Extending a lower bound as orbitals are added: 7 electrons in 7 orbitals of the propargyl radical with its C2–C3 bond stretched to 2.65 Å

The propargyl radical (C₃H₃, SMILES C#C[CH2], with its heavy atoms numbered from the left), with its C2–C3 bond stretched from 1.35 to 2.65 Å. It lies in the yz plane. Bond lengths in Å: C1–C2 1.22. We keep 7 electrons in 7 localized ROHF/cc-pVDZ orbitals of the doublet, and freeze the other 14. Filled in the mean field: 1 = σ(C2–C3), 2 = πx(C1–C2), 3 = πy(C1–C2). Half filled: 4 = px(C3). Empty: 5 = σ*(C2–C3), 6 = πx*(C1–C2), 7 = πy*(C1–C2).

Let a_p and b_p remove an up and a down electron from orbital p, and E_pq = a_p†a_q + b_p†b_q. Then H = Σ h_pq E_pq + ½ Σ (pq|rs) (E_pq E_rs − δ_qr E_ps) is defined by these rounded integrals, with h_pq = h_qp and (pq|rs) = (qp|rs) = (rs|pq). Any others are set to zero. That can drop small repulsion integrals, apart from their mean field, which we add to h. With that and the rounding, this H is only a model of the active space. Energies are in millihartree.
h11 = −2467, h22 = −2472, h33 = −2472, h44 = −1709, h55 = −2110, h66 = −2202, h77 = −2201, h15 = −324, h24 = 18, h26 = 193, h37 = 192, h46 = 14
(11|11) = 473, (11|22) = 317, (11|33) = 317, (11|44) = 312, (11|55) = 433, (11|66) = 352, (11|77) = 352, (22|22) = 475, (22|33) = 436, (22|44) = 158, (22|55) = 259, (22|66) = 480, (22|77) = 445, (33|33) = 475, (33|44) = 157, (33|55) = 259, (33|66) = 445, (33|77) = 480, (44|44) = 577, (44|55) = 449, (44|66) = 166, (44|77) = 164, (55|55) = 513, (55|66) = 285, (55|77) = 284, (66|66) = 514, (66|77) = 474, (77|77) = 515
(12|12) = 18, (13|13) = 18, (14|14) = 11, (15|15) = 150, (16|16) = 33, (17|17) = 33, (23|23) = 20, (25|25) = 8, (26|26) = 134, (27|27) = 13, (35|35) = 8, (36|36) = 13, (37|37) = 134, (45|45) = 25, (56|56) = 16, (57|57) = 16, (67|67) = 20
(11|15) = 68, (11|24) = 2, (11|26) = −97, (11|37) = −97, (11|46) = 2, (22|15) = 100, (22|24) = −12, (22|26) = 3, (22|37) = 2, (22|46) = −6, (33|15) = 100, (33|24) = −10, (33|26) = 2, (33|37) = 3, (33|46) = −6, (44|15) = −129, (44|24) = 12, (44|26) = −28, (44|37) = −28, (44|46) = 15, (55|15) = −46, (55|24) = 6, (55|26) = −70, (55|37) = −71, (55|46) = 8, (66|15) = 118, (66|24) = −11, (66|26) = −7, (66|37) = −5, (66|46) = −7, (77|15) = 118, (77|24) = −10, (77|26) = −5, (77|37) = −6, (77|46) = −6
(12|14) = 3, (12|16) = −23, (12|25) = 11, (12|45) = −2, (12|56) = −16, (13|17) = −23, (13|35) = 11, (13|57) = −16, (14|16) = −3, (14|45) = −16, (14|56) = −2, (15|24) = −6, (15|26) = −44, (15|37) = −44, (15|46) = −5, (16|25) = −14, (16|45) = 2, (16|56) = 23, (17|35) = −14, (17|57) = 23, (23|67) = 17, (24|26) = −4, (24|37) = −3, (25|56) = −10, (26|37) = 107, (26|46) = −5, (27|36) = 13, (35|57) = −10, (37|46) = −4, (45|56) = 2

We have numbered the empty orbitals roughly in order of falling occupation, from a preliminary diagonalization of the whole active space. We begin with orbitals 1 to 5, dropping every term of H that has another, and then bring back the others one at a time. H, E₀, the operators and the sums over orbitals always refer to the orbitals kept so far.

E₀ is the lowest energy of this finite-basis H for 7 electrons with total spin 1/2. ⟨H⟩ is linear in the moments γ_pq = ⟨E_pq⟩ and Γ(pq|rs) = ⟨E_pq E_rs⟩ − δ_qr γ_ps, the spin-free one- and two-electron reduced density matrices (RDMs). As H is real, we can take the state to be real, with γ_pq = γ_qp and Γ(pq|rs) = Γ(rs|pq) = Γ(qp|sr). Minimizing ⟨H⟩ over all values of the moments that meet a chosen set of necessary conditions is a semidefinite program, and gives a lower bound (the variational 2-RDM method, or bootstrap).

Our operators are the excitations E_pq, the triplet excitations M_pq = √6 b_p†a_q, the singlet pairs S_pq = b_q a_p + b_p a_q, the triplet pairs T_pq = √6 a_q a_p, the hole pairs S† and T†, and c_p = √2 a_p and c†. The square roots only clear fractions. Averaging a state over all directions of its spin leaves γ and Γ unchanged, so we always do so, for trial states too. Then γ and Γ determine the averages of our operators' products. Normal ordering gives
⟨E_pq†E_rs⟩ = δ_pr γ_qs + Γ(qp|rs)
⟨M_pq†M_rs⟩ = 3δ_pr γ_qs − Γ(qp|rs) − 2Γ(qs|rp)
⟨T_pq†T_rs⟩ = Γ(pr|qs) − Γ(ps|qr)
For holes, add 2δ_pq w_rs + 2δ_rs w_pq − δ_ps w_rq − δ_rq w_ps to each Γ(pq|rs), where w = δ − γ.

The N-representability conditions that we impose are:
- Sum rules, two for the number of electrons and one for the total spin: Σ γ_pp = 7, Σ_r Γ(pq|rr) = 6γ_pq and Σ Γ(pq|qp) = −12.
- Box bounds: 0 ≤ γ_pp ≤ 2, 0 ≤ Γ(pp|qq) ≤ 4, and any other γ is within ±1 and Γ within ±2.
- ⟨A†A⟩ ≥ 0 for each single operator A above.
- The square O†O has ⟨O†O⟩ ≥ 0 for every real combination O of the operators in a chosen basis, so that their moment matrix ⟨A†B⟩ is positive semidefinite. It has a block for each type of operator, and the constant 1 counts as type E. Complete blocks give the P (S, T), Q (S†, T†) and G (E, M) conditions.

This H is small enough to diagonalize, so we do that first. To make a trial state, we take the main kets of the exact lowest state, and optimize and round their amplitudes. This trial state, which we don't normalize, gives an upper bound. In its kets, pq creates the singlet pair a_p†b_q† + a_q†b_p†, pp creates a_p†b_p†, and a lone p creates a_p†.
ψ = 50|11 22 33 4⟩ − 13|22 33 55 4⟩ + 7|14 22 33 5⟩
Its energy is U ≈ −9740.523, and its correlation energy, counted from its first ket, is 44. The orbitals hold 1.84, 2.00, 2.00, 1.00 and 0.16 electrons. By the gap we mean U minus the lower bound, and by a gain or loss a rise or fall of the lower bound. We also solve with complete blocks beforehand, and use that bound and E₀ to judge our progress and decide when to stop.

We start with the operators that come nearest to annihilating ψ, those whose ⟨A†A⟩ in ψ is under 0.1 times its average over all states with this number and spin:
Block E: E21, E23, E24, E25, E31, E32, E34, E35
Block M: M11, M21, M22, M23, M24, M25, M31, M32, M33, M34, M35, M55
Block S: S15, S44, S45
Block S†: all but S11†, S14†, S45† and S55†
Block T: T15, T45
Block T†: all but T14†, T15† and T45†
Block c†: c2†, c3†
The bound is then −11199.

At each step we look for single operators or small groups that would rule out the current minimizer, and shortlist them, mainly by cheap estimates that use ψ. We try each candidate by solving again, and keep the one that raises the bound most per operator. Those that we show or work through are picked afterwards: the winner, and a sample that favours large gains and violations. Choices are made before rounding, and ties or very near ties are broken arbitrarily. Gains, losses and computed bounds follow from the rounded gaps, so a very small gain or loss shows as zero. Moments, matrix entries, weights and other diagnostics are each rounded from unrounded values, so they can disagree in the last digits, or show as zero when small. Numbers are computed in floating point unless they are called proved. Proved bounds are rounded outwards, and the windows between them come from the printed numbers, as do percentages. By the minimizer we mean the optimal moments, taken near their analytic centre if they aren't unique.

In tables, O combines the new operators, and perhaps some already in the basis, so that its square has a negative average at the minimizer.

Steps 1 to 13, showing only what we keep:
step | gap | add | O | ⟨O†O⟩ | in ψ | gain
1 | 1458 | S11† | S11† + S15† | −12 | 0.1 | 638
2 | 820 | S55† | S11† + S15† + S55† | −12 | 2.4 | 506
3 | 314 | M15 | M15 + M24 | −12 | 0.4 | 141
4 | 173.1 | M44 | M15 + 0.8 M44 | −3.5 | 1.6 | 50.1
5 | 123.0 | T14† | T12† − T14† | −6.0 | 0.18 | 41.6
6 | 81.4 | M51 | M24 − 0.8 M11 + 0.6 M51 | −2.3 | 1.7 | 26.3
7 | 55.1 | T45† | T12† + 0.8 T45† | −2.9 | 1.8 | 19.1
8 | 36.0 | M14 | M14 + M25 | −3.4 | 0.18 | 8.2
9 | 27.79 | S55 | S55 + 0.8 S15 | −0.89 | 0.36 | 7.63
10 | 20.16 | S11 | S55 + 0.8 S15 + 0.4 S11 | −0.68 | 0.026 | 11.92
11 | 8.24 | S45† | S12† − 0.6 S45† | −0.53 | 0.33 | 2.55
12 | 5.69 | S14† | S14† − 0.5 S45† | −0.16 | 0.076 | 1.14
13 | 4.55 | E11, E15, E44, E51 | E24 − 0.8 E15 + 0.5 E44 − 0.4 E11 − 0.3 E51 | −0.069 | 0.057 | 0.78

With 16 operators added, the gap is 3.77. We stop here to keep the program small. We try removing each operator in turn, and drop 22 that add little. We keep these, with a gap of 3.82:
Complete blocks: S†
Block E: E11, E15, E24, E44, E51
Block M: M11, M14, M15, M21, M25, M44, M51, M55
Block S: S11, S44, S55
Block T†: all but T15† and T24†

The sum-of-squares certificate for the conditions that we chose, rounded to rational numbers and verified in exact arithmetic, proves E₀ ≥ −9744.35.

With the trial state, we have proved −9744.35 ≤ E₀ ≤ −9740.52, a window of 3.83, or 8.7% of ψ's correlation energy. Our earlier diagonalization gave E₀ ≈ −9740.73, so the lower bound is off by 3.62 and the upper by 0.21.

Now bring back orbital 6, πx*(C1–C2). That can lower E₀, so the last lower bound need not hold.

As before, we first diagonalize H, solve with complete blocks, and make a trial state:
ψ = 50|11 22 33 4⟩ − 13|22 33 55 4⟩ − 9|11 33 66 4⟩ + 7|14 22 33 5⟩ − 3|12 33 56 4⟩ + 3|33 55 66 4⟩ − |14 33 66 5⟩ − |22 33 66 4⟩
Its energy is U ≈ −9769.070, and its correlation energy, counted from its first ket, is 72. The orbitals hold 1.83, 1.92, 2.00, 1.00, 0.17 and 0.08 electrons.

With the basis that we have, the bound is −12913.

The dual solution is a certificate: it writes ⟨H⟩ as the bound plus nonnegative terms, such as weighted squares. A term's slack is its value in ψ, so the slacks add up to the gap and show where the bound, or ψ, falls short. In a tight certificate, an operator's square can therefore have a large weight only if the operator nearly annihilates ψ. A certificate's split into squares isn't unique, so squares that we quote in different places can come from different splits.

No operator in the basis acts on the new orbital yet. So for as long as box bounds account for over 30% of the gap, we try whole classes of operators that do, and keep the class that gains most per operator if it closes at least a fifth of the gap. The gap is 3144.
Terms with most slack, taking at most one from each block: 130(2 − Γ(11|26)) has 260; 134(2 + Γ(26|26)) has 221; the square of T45† + 0.39 T14† + 0.1 T25† + … with weight 77 has 219.
The off-diagonal moments that lower the minimizer's energy most, relative to ψ, are Γ(15|66) = −2 (0.00 in ψ; coefficient 236 in ⟨H⟩, counting every term with this moment), Γ(11|26) = 2 (−0.01 in ψ; coefficient −194 in ⟨H⟩), γ15 = 0.36 (−0.09 in ψ; coefficient −648 in ⟨H⟩) and Γ(26|55) = 2 (−0.01 in ψ; coefficient −140 in ⟨H⟩).
add | gain
E16, E26, E36, E46, E56 | 596
E16, E26, E36, E46, E56, E61, E62, E63, E64, E65, E66 | 1489
E61, E62, E63, E64, E65 | 486
M16, M26, M36, M46, M56 | 888
M16, M26, M36, M46, M56, M61, M62, M63, M64, M65, M66 | 1792
M61, M62, M63, M64, M65 | 969
S16, S26, S36, S46, S56, S66 | 572
S16†, S26†, S36†, S46†, S56†, S66† | 1810
T16, T26, T36, T46, T56 | 0
T16†, T26†, T36†, T46†, T56† | 78
We keep S16†, S26†, S36†, S46†, S56† and S66†.

The gap is 1334.
Terms with most slack: the square of T45† + 0.47 T14† + 0.06 T25† + … with weight 61 has 175; 82(2 + Γ(26|33)) has 164; 70(2 − Γ(11|26)) has 140.
Off the diagonal, the energy is lowered most by Γ(11|26) = 2 (−0.01 in ψ; coefficient −194 in ⟨H⟩), Γ(26|55) = 2 (−0.01 in ψ; coefficient −140 in ⟨H⟩) and γ15 = 0.34 (−0.09 in ψ; coefficient −648 in ⟨H⟩).
add | gain
E16, E26, E36, E46, E56 | 456
E16, E26, E36, E46, E56, E61, E62, E63, E64, E65, E66 | 556
E61, E62, E63, E64, E65 | 401
M16, M26, M36, M46, M56 | 112
M16, M26, M36, M46, M56, M61, M62, M63, M64, M65, M66 | 455
M61, M62, M63, M64, M65 | 332
S16, S26, S36, S46, S56, S66 | 32
T16, T26, T36, T46, T56 | 20
T16†, T26†, T36†, T46†, T56† | 600
We keep T16†, T26†, T36†, T46† and T56†.

If a square averages to −v at the minimizer, forcing it up to zero should raise the bound by about kv²/2, where k is its stiffness. A new operator often gains more than that, since it allows other squares too. One extra solve gives the stiffness of every square: 1/k = gᵀ(∇²Φ)⁻¹g, where g is the gradient of that average with respect to the independent moments, and Φ = −μ Σ log det is the interior-point solver's barrier, summed over the blocks and scalar inequalities, at the central path's point with μ = gap/200.

Step 1. The gap is 734. We try 29 candidates, and show 8.
(a) The minimizer has Γ(24|62) = −2 (0.00 in ψ; coefficient −8 in ⟨H⟩), γ46 = −0.97 (0.00 in ψ; coefficient 28 in ⟨H⟩), γ44 = 1.16, γ66 = 0.54, Γ(24|42) = −0.07 and Γ(26|62) = 0.01. For O = E26 + 0.9 E24,
⟨O†O⟩ = [γ66 + Γ(26|62)] + 0.81[γ44 + Γ(24|42)] + 1.8[γ46 + Γ(24|62)] = 0.55 + 0.88 − 5.35 = −3.92, against 0.10 in ψ.
Adding E26 would give the enlarged matrix the lowest eigenvalue −3.5, whose eigenvector's square has stiffness 30, which suggests a gain of 184. It gains 160.
(b) The minimizer has Γ(24|46) = 2 (−0.01 in ψ; coefficient 0 in ⟨H⟩) and Γ(46|64) = −0.54. For O = E64 − 0.9 E24,
⟨O†O⟩ = [γ44 + Γ(46|64)] + 0.81[γ44 + Γ(24|42)] − 1.8Γ(24|46) = 0.62 + 0.88 − 3.60 = −2.10, against 1.0 in ψ.
Adding E64 would give eigenvalue −1.8 and stiffness 36, so we expect 58. It gains 57.
Gains from other candidates: E46 → 52; E66 → 63; M65 → 78; S24 → 3; T15† → 22; T24† → 116.
We keep E26, which moves an electron from πx*(C1–C2) to πx(C1–C2). Since E26 puts an electron into the nearly full πx(C1–C2), it nearly annihilates ψ, and its square averages to only 0.070 there. The new certificate has E26 in the square of E44 − 0.75 E15 + 0.74 E26 − 0.63 E51 + …, with weight 31, and its cross terms with E26 supply −34 of the coefficient −88 of Γ(15|62) in ⟨H⟩.

Step 2. The gap is 574. We try 31 candidates, and show 12.
(a) The minimizer has Γ(12|56) = 2 (0.00 in ψ; coefficient −32 in ⟨H⟩) and Γ(16|52) = −1.98 (0.00 in ψ; coefficient −28 in ⟨H⟩). For A = T15† and B = T26†,
⟨A†A⟩ = 6 − 3γ11 − 3γ55 + Γ(11|55) − Γ(15|51) = 0
⟨A†B⟩ = Γ(12|56) − Γ(16|52) = 3.98, ⟨B†B⟩ = 6 − 3γ22 − 3γ66 + Γ(22|66) − Γ(26|62) = 0.00
So O = A − B has ⟨O†O⟩ = −8.0, against 0.08 in ψ.
Adding T15† would give eigenvalue −4.9 and stiffness 2.0, so we expect 24. It gains 22.
(b) The minimizer has Γ(44|66) = 1.09 (0.08 in ψ) and Γ(55|66) = 1.09 (0.03 in ψ). For A = E44, B = E66, C = E33 and D = E55,
⟨A†A⟩ = γ44 + Γ(44|44) = 1.46
⟨A†B⟩ = Γ(44|66) = 1.09, ⟨B†B⟩ = γ66 + Γ(66|66) = 0.55
⟨A†C⟩ = Γ(33|44) = 2.30, ⟨B†C⟩ = Γ(33|66) = 0, ⟨C†C⟩ = γ33 + Γ(33|33) = 2.35
⟨A†D⟩ = Γ(44|55) = 0, ⟨B†D⟩ = Γ(55|66) = 1.09, ⟨C†D⟩ = Γ(33|55) = 1.41, ⟨D†D⟩ = γ55 + Γ(55|55) = 0.84
So O = A − B − 0.9C + 0.9D has ⟨O†O⟩ = −6.0, against 0.85 in ψ.
Adding E33, E55 and E66 would give eigenvalue −2.3 and stiffness 200, so we expect 529. They gain 403, and separately they gain 39, 82 and 56.
(c) The minimizer has Γ(12|56) = 2 (0.00 in ψ; coefficient −32 in ⟨H⟩), Γ(22|55) = 1.61 (0.31 in ψ), γ55 = 0.83, γ66 = 0.55, Γ(11|66) = 1.09, Γ(16|52) = −1.98, Γ(16|61) = −0.55 and Γ(25|52) = −0.83. For O = M16 + M25,
⟨O†O⟩ = [3γ66 − 2Γ(11|66) − Γ(16|61)] + [3γ55 − 2Γ(22|55) − Γ(25|52)] − 2[2Γ(12|56) + Γ(16|52)] = 0.02 + 0.10 − 4.04 = −3.92, against 0.07 in ψ.
Adding M16 would give eigenvalue −2.0 and stiffness 6.4, so we expect 13. It gains 8. The new minimizer satisfies this square mainly by moving Γ(12|56) from 2 to −0.01.
Gains from other candidates: the constant → 51; E22, E55 and E66 → 363; E33 and E66 → 215; E55 → 82; E64 → 2; M56 → 8; M65 → 11; S15 → 53; T15 and T26 → 8.
We keep E33, E55 and E66. To see why E44 and E33 go together, note that E44|11 22 33 4⟩ = 0.5 E33|11 22 33 4⟩. So this ket of ψ is annihilated by E44 − 0.5 E33. Its square averages to 0 in ψ, against 1.0 for E44 alone. The new certificate has E33 in the square of E44 − 0.87 E33 − 0.79 E15 − 0.2 E51 + …, with weight 87, and its cross terms with E33 supply 149 of the coefficient 200 of Γ(15|33) in ⟨H⟩.

Steps 3 to 12, showing only what we keep:
step | gap | add | O | ⟨O†O⟩ | in ψ | gain
3 | 170.9 | E46 | E46 − 0.8 E66 + 0.7 E55 | −1.6 | 0.24 | 28.4
4 | 142.5 | T15† | T15† − T26† | −7.9 | 0.08 | 23.0
5 | 119.5 | 1 | E44 − 0.8 E15 + 0.4 E55 − 0.3 E51 − 1.3 | −0.14 | 0.061 | 21.0
6 | 98.5 | E62 | E26 − 0.7 E46 + 0.4 E62 | −0.27 | 0.12 | 20.5
7 | 78.0 | M66 | M66 − 0.9 M15 | −2.2 | 0.39 | 20.2
8 | 57.8 | S66 | S55 + S66 | −5.3 | 0.41 | 6.9
9 | 50.9 | M46 | M46 − 0.9 M55 | −3.3 | 0.23 | 6.3
10 | 44.6 | S46 | S46 + S55 | −3.2 | 0.28 | 4.2
11 | 40.4 | E64 | E15 + 0.8 E26 − 0.6 E64 | −0.26 | 0.46 | 3.5
12 | 36.9 | M22 | M22 + 0.6 M15 − 0.1 M51 | −0.077 | 0.081 | 2.6

With 25 operators added, the gap is 34.3. We stop here to keep the program small. We try removing each operator in turn, and drop 13 that add little. We keep these, with a gap of 35.1:
Block E: 1, E11, E15, E24, E26, E33, E44, E46, E51, E55, E62, E64, E66
Block M: M11, M14, M15, M22, M25, M44, M46, M51, M55, M66
Block S: S11, S44, S46, S55, S66
Block S†: all but S23†, S34† and S36†
Block T†: T12†, T15†, T26†, T45†, T46†

The sum-of-squares certificate for the conditions that we chose, rounded to rational numbers and verified in exact arithmetic, proves E₀ ≥ −9804.2.

With the trial state, we have proved −9804.2 ≤ E₀ ≤ −9769.0, a window of 35.2, or 49% of ψ's correlation energy. Our earlier diagonalization gave E₀ ≈ −9770.8, so the lower bound is off by 33.4 and the upper by 1.8.

Now bring back orbital 7, πy*(C1–C2).

As before, we first diagonalize H, solve with complete blocks, and make a trial state:
ψ = 100|11 22 33 4⟩ − 26|22 33 55 4⟩ − 14|11 22 77 4⟩ − 14|11 33 66 4⟩ + 14|14 22 33 5⟩ − 5|11 26 37 4⟩ − 5|12 33 56 4⟩ − 5|13 22 57 4⟩ + 4|11 66 77 4⟩ + 4|22 55 77 4⟩ + 4|33 55 66 4⟩ + 3|11 23 67 4⟩ − 2|14 22 77 5⟩ − 2|14 33 66 5⟩ − 2|22 33 66 4⟩ − 2|22 33 77 4⟩ + 2|26 37 55 4⟩ + |12 56 77 4⟩ + |13 57 66 4⟩ − |14 26 37 5⟩
Its energy is U ≈ −9816.577, and its correlation energy, counted from its first ket, is 120. The orbitals hold 1.83, 1.93, 1.93, 1.00, 0.17, 0.07 and 0.07 electrons.

With the basis that we have, the bound is −13423.

The gap is 3606.
Terms with most slack: 214(2 + Γ(26|73)) has 444; 214(2 + Γ(26|37)) has 374.
Off the diagonal, the energy is lowered most by Γ(15|77) = −1.97 (0.00 in ψ; coefficient 236 in ⟨H⟩), Γ(26|73) = −2 (0.07 in ψ; coefficient 214 in ⟨H⟩), Γ(11|37) = 2 (0.00 in ψ; coefficient −194 in ⟨H⟩) and γ37 = −1 (0.00 in ψ; coefficient 384 in ⟨H⟩).
add | gain
E17, E27, E37, E47, E57, E67 | 2118
E17, E27, E37, E47, E57, E67, E71, E72, E73, E74, E75, E76, E77 | 2779
E71, E72, E73, E74, E75, E76 | 1685
M17, M27, M37, M47, M57, M67 | 504
M17, M27, M37, M47, M57, M67, M71, M72, M73, M74, M75, M76, M77 | 1090
M71, M72, M73, M74, M75, M76 | 299
S17, S27, S37, S47, S57, S67, S77 | 510
S17†, S27†, S37†, S47†, S57†, S67†, S77† | 1661
T17, T27, T37, T47, T57, T67 | 0
T17†, T27†, T37†, T47†, T57†, T67† | 0
We keep E17, E27, E37, E47, E57 and E67.

The gap is 1488.
Slack in each block or other part of the certificate, leaving out any that rounds to zero: box bounds 1318, single operators 21, E 82, M 10, S 3, S† 52, T† 2.
Terms with most slack: 134(2 + Γ(37|37)) has 231; 46(2 + Γ(17|57)) has 92; 46(2 − Γ(13|17)) has 92.
Off the diagonal, the energy is lowered most by Γ(15|77) = −2 (0.00 in ψ; coefficient 236 in ⟨H⟩), Γ(37|37) = −2 (−0.27 in ψ; coefficient 134 in ⟨H⟩) and γ15 = 0.16 (−0.09 in ψ; coefficient −648 in ⟨H⟩).
add | gain
E71, E72, E73, E74, E75, E76 | 544
E71, E72, E73, E74, E75, E76, E77 | 661
M17, M27, M37, M47, M57, M67 | 317
M17, M27, M37, M47, M57, M67, M71, M72, M73, M74, M75, M76, M77 | 741
M71, M72, M73, M74, M75, M76 | 195
S17, S27, S37, S47, S57, S67, S77 | 349
S17†, S27†, S37†, S47†, S57†, S67†, S77† | 1121
T17, T27, T37, T47, T57, T67 | 50
T17†, T27†, T37†, T47†, T57†, T67† | 23
We keep S17†, S27†, S37†, S47†, S57†, S67† and S77†.

The gap is 367.
Terms with most slack: 34(2 + Γ(23|76)) has 66; the square of E37 + 0.51 E26 + 0.5 E62 + 0.58 + … with weight 215 has 56.
Off the diagonal, the energy is lowered most by Γ(26|37) = −0.90 (−0.25 in ψ; coefficient 214 in ⟨H⟩), Γ(15|77) = −0.55 (0.00 in ψ; coefficient 236 in ⟨H⟩), Γ(11|37) = 0.50 (0.00 in ψ; coefficient −194 in ⟨H⟩) and Γ(23|67) = −2 (0.00 in ψ; coefficient 34 in ⟨H⟩).
add | gain
E71, E72, E73, E74, E75, E76 | 115
E71, E72, E73, E74, E75, E76, E77 | 137
M17, M27, M37, M47, M57, M67 | 10
M17, M27, M37, M47, M57, M67, M71, M72, M73, M74, M75, M76, M77 | 53
M71, M72, M73, M74, M75, M76 | 0
S17, S27, S37, S47, S57, S67, S77 | 38
T17, T27, T37, T47, T57, T67 | 0
T17†, T27†, T37†, T47†, T57†, T67† | 22
We keep E71, E72, E73, E74, E75, E76 and E77.

We try the classes once more, but the one that gains most per operator would close less than a fifth of the gap, so we leave it out.

Steps 1 to 3, showing only what we keep:
step | gap | add | O | ⟨O†O⟩ | in ψ | gain
1 | 229.6 | E32 | E32 + E67 | −3.9 | 0.13 | 82.7
2 | 146.9 | S23† | S23† + 0.7 S67† | −2.5 | 0.66 | 56.0
3 | 90.9 | M33 | M33 + 0.6 M22 + 0.5 M15 | −0.50 | 0.19 | 11.3

Step 4. The gap is 79.6. We try 30 candidates, and show 11.
(a) The minimizer has Γ(13|57) = 2 (0.00 in ψ; coefficient −32 in ⟨H⟩) and Γ(17|53) = −1.92 (0.00 in ψ; coefficient −28 in ⟨H⟩). For A = T15† and B = T37†,
⟨A†A⟩ = 6 − 3γ11 − 3γ55 + Γ(11|55) − Γ(15|51) = 0.08
⟨A†B⟩ = Γ(13|57) − Γ(17|53) = 3.92, ⟨B†B⟩ = 6 − 3γ33 − 3γ77 + Γ(33|77) − Γ(37|73) = 0
So O = A − B has ⟨O†O⟩ = −7.8, against 0.09 in ψ.
Adding T37† would give eigenvalue −3.9 and stiffness 4.4, so we expect 33. It gains 7.8.
(b) The minimizer has Γ(24|33) = −0.33 (0.00 in ψ; coefficient −20 in ⟨H⟩), γ33 = 1.91, γ44 = 1.00, Γ(22|44) = 1.87, Γ(23|34) = 0, Γ(24|42) = −0.83 and Γ(33|33) = 1.88. For O = M24 − M33,
⟨O†O⟩ = [3γ44 − 2Γ(22|44) − Γ(24|42)] + [3γ33 − 3Γ(33|33)] + 2[2Γ(23|34) + Γ(24|33)] = 0.09 + 0.09 − 0.66 = −0.48, against 0.18 in ψ.
Adding M24 would give eigenvalue −0.45 and stiffness 0.10, so we expect less than 0.1. It gains 1.1.
(c) The minimizer has Γ(13|57) = 2 (0.00 in ψ; coefficient −32 in ⟨H⟩), γ55 = 0.30, Γ(13|31) = −1.65 and Γ(57|75) = −0.08. For O = E13 − E75,
⟨O†O⟩ = [γ33 + Γ(13|31)] + [γ55 + Γ(57|75)] − 2Γ(13|57) = 0.26 + 0.22 − 4.00 = −3.52, against 0.35 in ψ.
Adding E13 would give eigenvalue −1.8 and stiffness 21, so we expect 34. It gains 8.5.
Gains from other candidates: E31 → 8.2; E36 → 1.4; E53 → 2.0; M17 and M35 → 8.0; S15 → 3.5; S24 → 0.4; T15 and T37 → 7.8; T14† → 0.5.
We keep E13, which moves an electron from πy(C1–C2) to σ(C2–C3).

Step 5. The gap is 71.1. We try 29 candidates, and show 7.
Terms with most slack: the square of S15† + 0.67 S11† + 0.35 S22† + 0.32 S33† + … with weight 55 has 11; the square of E44 + 0.62 E55 − 0.6 E15 − 1.68 + … with weight 216 has 7; the square of M15 + 0.9 M33 − 0.61 M66 + 0.61 M11 + … with weight 18 has 2.9.
Off the diagonal, the energy is lowered most by Γ(26|37) = −0.42 (−0.25 in ψ; coefficient 214 in ⟨H⟩), Γ(15|77) = −0.08 (0.00 in ψ; coefficient 236 in ⟨H⟩), Γ(15|66) = −0.06 (0.00 in ψ; coefficient 236 in ⟨H⟩) and Γ(37|37) = −0.35 (−0.27 in ψ; coefficient 134 in ⟨H⟩).
add | lowest eigenvector of the enlarged matrix | eigenvalue −v | eigenvector's square in ψ | k | kv²/2 | gain
E25, E41, E56 | 0.7 E25 − 0.7 E56 + 0.3 E41 | −0.39 | 0.15 | 22 | 1.7 | 1.8
E35 | 0.8 E35 − 0.6 E75 + 0.2 E13 + 0.1 E17 + … | −0.35 | 0.074 | 21 | 1.3 | 1.8
E42 | 0.7 E15 − 0.4 E44 + 0.4 E37 − 0.3 E42 + … | −0.13 | 0.13 | 140 | 1.2 | 3.2
M37 | 0.8 M37 + 0.6 M55 − 0.2 M46 − 0.1 M66 + … | −0.61 | 0.13 | 0.41 | 0.1 | 1.5
M56 | 0.7 M25 + 0.7 M56 + 0.09 M14 | −0.67 | 0.093 | 2.4 | 0.5 | 0.6
M77 | 0.8 M77 + 0.5 M33 + 0.3 M66 − 0.2 M15 + … | −0.22 | 0.047 | 58 | 1.4 | 3.3
S15 | 0.7 S66 + 0.7 S15 + 0.1 S11 + 0.07 S46 + … | −0.39 | 0.060 | 51 | 3.9 | 3.6
We keep S15, which takes a singlet pair from σ(C2–C3) and σ*(C2–C3). The new certificate has S15 in the square of S66 + 0.5 S15 − 0.39 S55 − 0.15 S44 + …, with weight 15, and its cross terms with S15 supply 30 of the coefficient 46 of Γ(16|56) in ⟨H⟩.

Steps 6 to 14, showing only what we keep:
step | gap | add | O | ⟨O†O⟩ | in ψ | gain
6 | 67.5 | E42 | E15 + 0.5 E37 − 0.4 E42 + 0.2 E51 | −0.11 | 0.18 | 3.7
7 | 63.8 | S22 | S66 + 0.2 S22 + 0.1 S11 | −0.12 | 0.038 | 3.5
8 | 60.3 | E35 | E35 − 0.8 E75 | −0.57 | 0.14 | 1.8
9 | 58.5 | M26 | M26 + 0.9 M55 | −1.1 | 0.30 | 3.0
10 | 55.5 | M77 | M77 + 0.8 M33 + 0.7 M66 | −0.24 | 0.082 | 2.0
11 | 53.5 | M62 | M26 + 0.3 M55 − 0.2 M62 + 0.1 M51 | −0.077 | 0.045 | 2.1
12 | 51.4 | S77 | S77 + 0.9 S15 − 0.5 S55 | −0.35 | 0.10 | 1.2
13 | 50.2 | S33 | S77 + 0.2 S33 + 0.1 S11 | −0.074 | 0.038 | 1.8
14 | 48.4 | M37, M73 | M37 − 0.7 M15 + 0.3 M51 − 0.2 M73 − 0.1 M62 | −0.35 | 0.088 | 5.8

With 35 operators added, the gap is 42.6. We stop here to keep the program small. We try removing each operator in turn, and drop 13 that add little. We keep these, with a gap of 44.6:
Block E: 1, E11, E13, E15, E17, E24, E26, E32, E33, E35, E37, E42, E44, E46, E51, E55, E57, E62, E64, E66, E67, E73, E76, E77
Block M: M11, M14, M15, M22, M25, M26, M37, M44, M46, M51, M55, M62, M66, M73, M77
Block S: S11, S15, S22, S33, S44, S46, S55, S66, S77
Block S†: all but S23†, S27†, S34†, S36†, S47† and S67†
Block T†: T15†, T26†, T46†

The sum-of-squares certificate for the conditions that we chose, rounded to rational numbers and verified in exact arithmetic, proves E₀ ≥ −9861.2. These are some of its main squares:
weight | operator | slack
345 | E44 + 0.7 E55 + 0.46 E11 − 2.24 + … | 4.4
179 | E37 + 0.62 E26 − 0.31 E11 + 0.65 + … | 4.1
94 | E26 + 0.2 E73 + 0.2 E77 + 0.19 E33 + … | 1.7
51 | E77 + 0.89 E33 + 0.51 E11 − 2.75 + … | 0.7
31 | E55 + 0.88 E11 − 0.63 E15 − 1.92 + … | 0.6
The sum E11 + E55 counts the electrons in σ(C2–C3) and σ*(C2–C3) together, and that number fluctuates much less than its parts: its variance is 0.0027 in ψ, against 0.26 for E55 alone.
The sum E33 + E77 counts the electrons in πy(C1–C2) and πy*(C1–C2) together, and that number fluctuates much less than its parts: its variance is 0.0013 in ψ, against 0.10 for E77 alone.
The sum E33 + E77 counts the electrons in πy(C1–C2) and πy*(C1–C2) together, and that number fluctuates much less than its parts: its variance is 0.0013 in ψ, against 0.10 for E33 alone.

With the trial state, we have proved −9861.2 ≤ E₀ ≤ −9816.5, a window of 44.7, or 37% of ψ's correlation energy. Our earlier diagonalization gave E₀ ≈ −9819.7, so the lower bound is off by 41.5 and the upper by 3.2.

Here is a summary, with the gaps that complete blocks would leave, alone and with the T1 and T2 conditions (⟨O†O + OO†⟩ ≥ 0 for every cubic O):
orbitals | operators kept | gap | with P, Q and G | with T1 and T2 too
5 | 39 | 3.82 | 2.017 | 0.210
6 | 51 | 35.1 | 12.87 | 2.525
7 | 73 | 44.6 | 23.43 | 6.18